Flux 0 or π in the spinless t–V model on a chain with triangles and five sites per cell

Spinless fermions move on an infinite one-dimensional lattice with sites A, B, C, D and E in each cell. Each cell's bonds, with the far end's cell offset in brackets, are of four types:
  α: A–B, A–C, A–B(1), A–C(1)
  β: B–C
  γ: B–D, C–D
  δ: D–E
Coordination numbers are 4 for A, B and C, 3 for D, and 1 for E.

  H = Σ_bonds [−t T_ij + V n_i n_j],

with T_ij = c†_i c_j + h.c. and n_i = c†_i c_i. Here t = 1 and V = −0.5. In a second model t has the opposite sign on B–C, in every cell. Which has the lower ground-state energy per site e, at n = 1/10, 1/5, 2/5, 3/5 and 4/5 fermions per site?

Bounds are rounded outwards (lower ones down, upper ones up), and a tiny safety margin can shift even round values. Gaps come from the printed numbers.

Only the product of signs around a ring matters. The mean diagonal element of the k-th power of the matrix −t_ij sums closed walks of k steps. For k = 2 to 5 it is 3.2, −3.6, 24.8 and −52 in the first model, and 3.2, 3.6, 24.8 and 52 in the second, so rings of three sites tell them apart.

Lower bounds come from Anderson's argument. In a symmetry-averaged state equivalent terms have equal means, so one cell of H − μ Σ n_i has the same mean as any cluster operator h with the same total coefficient for each type of term. That mean is at least the lowest level of h over all particle numbers. The equivalent sites are B ~ C. In the second model the symmetries may change signs of c, so within a type a hopping on a reversed bond counts with a minus sign. The coefficients are optimized on the sites A0 A1 B1 C1 D1 E1, and then on A0 B0 C0 A1 B1 C1 D1 E1 A2 B2 C2 D2 E2, in 2 s a point. Sites are named by position, so B1 is site B of cell 1. Upper bounds are from matrix-product states of bond dimension up to 56. The gap between the two is given relative to the energy that the upper bound gains over uncorrelated sites, filled at random.

For the first model at n = 2/5, with sites numbered from 1 as listed, the coefficients on six sites, at μ = −0.62, round to
  h = −4(T_13 + T_14 + T_23 + T_24)/4 − T_34 − 2(T_35 + T_45)/2 − T_56 − 2(n_1 n_3 + n_1 n_4 + n_2 n_3 + n_2 n_4)/4 − 0.5 n_3 n_4 − (n_3 n_5 + n_4 n_5)/2 − 0.5 n_5 n_6 + 0.62(n_1 + n_2)/2 + 1.24(n_3 + n_4)/2 + 0.62 n_5 + 0.62 n_6.
With 0, 1, 2, … fermions the lowest levels are about 0.00, −2.51, −2.945, −2.947, −2.66, −2.16, −0.90. The proved minimum gives e ≥ [−2.9473 − 0.62 × 2]/5 ≥ −0.8375. A separate certificate, not shown, has less rounded coefficients, and its own minimum over all particle numbers gives −0.8373.

For the second, the coefficients on six sites, at μ = −1.4, round to
  h = −4(T_13 + T_14 + T_23 + T_24)/4 + T_34 − 2(T_35 + T_45)/2 − T_56 − 2(n_1 n_3 + n_1 n_4 + n_2 n_3 + n_2 n_4)/4 − 0.5 n_3 n_4 − (n_3 n_5 + n_4 n_5)/2 − 0.5 n_5 n_6 + 1.4(n_1 + n_2)/2 + 2.8(n_3 + n_4)/2 + 1.4 n_5 + 1.4 n_6.
The levels are about 0.00, −0.99, −1.075, −1.073, −1.071, 0.34, 3.00. The proved minimum gives e ≥ [−1.0749 − 1.4 × 2]/5 ≥ −0.7750.

The table's other lower bounds, including all those on 13 sites, come from separate certificates that are not shown. Unless stated otherwise, what follows uses the better lower bound in each row.
n | model | lower bound, 6 sites | lower bound, 13 sites | upper bound | uncorrelated sites | gap
1/10 | first | −0.3727 | −0.3574 | −0.3507 | −0.0080 | 2.0%
1/10 | second | −0.2750 | −0.2610 | −0.2539 | −0.0080 | 2.9%
1/5 | first | −0.6402 | −0.6166 | −0.6134 | −0.0320 | 0.55%
1/5 | second | −0.4817 | −0.4452 | −0.4320 | −0.0320 | 3.3%
2/5 | first | −0.8373 | −0.8255 | −0.8145 | −0.1280 | 1.6%
2/5 | second | −0.7750 | −0.7644 | −0.7593 | −0.1280 | 0.81%
3/5 | first | −0.9206 | −0.8884 | −0.8756 | −0.2880 | 2.2%
3/5 | second | −1.0544 | −1.0441 | −1.0382 | −0.2880 | 0.79%
4/5 | first | −0.9446 | −0.9206 | −0.9173 | −0.5120 | 0.81%
4/5 | second | −1.0933 | −1.0528 | −1.0496 | −0.5120 | 0.60%

The second energy minus the first lies, at
  n = 1/10: between −0.2610 + 0.3507 = 0.0897 and −0.2539 + 0.3574 = 0.1035, so the first model is lower.
  n = 1/5: between −0.4452 + 0.6134 = 0.1682 and −0.4320 + 0.6166 = 0.1846, so the first model is lower.
  n = 2/5: between −0.7644 + 0.8145 = 0.0501 and −0.7593 + 0.8255 = 0.0662, so the first model is lower.
  n = 3/5: between −1.0441 + 0.8756 = −0.1685 and −1.0382 + 0.8884 = −0.1498, so the second model is lower.
  n = 4/5: between −1.0528 + 0.9173 = −0.1355 and −1.0496 + 0.9206 = −0.129, so the second model is lower.
The 6-site bounds already decide n = 1/10, 1/5, 2/5, 3/5 and 4/5. By continuity the two energies cross between n = 2/5 and 3/5.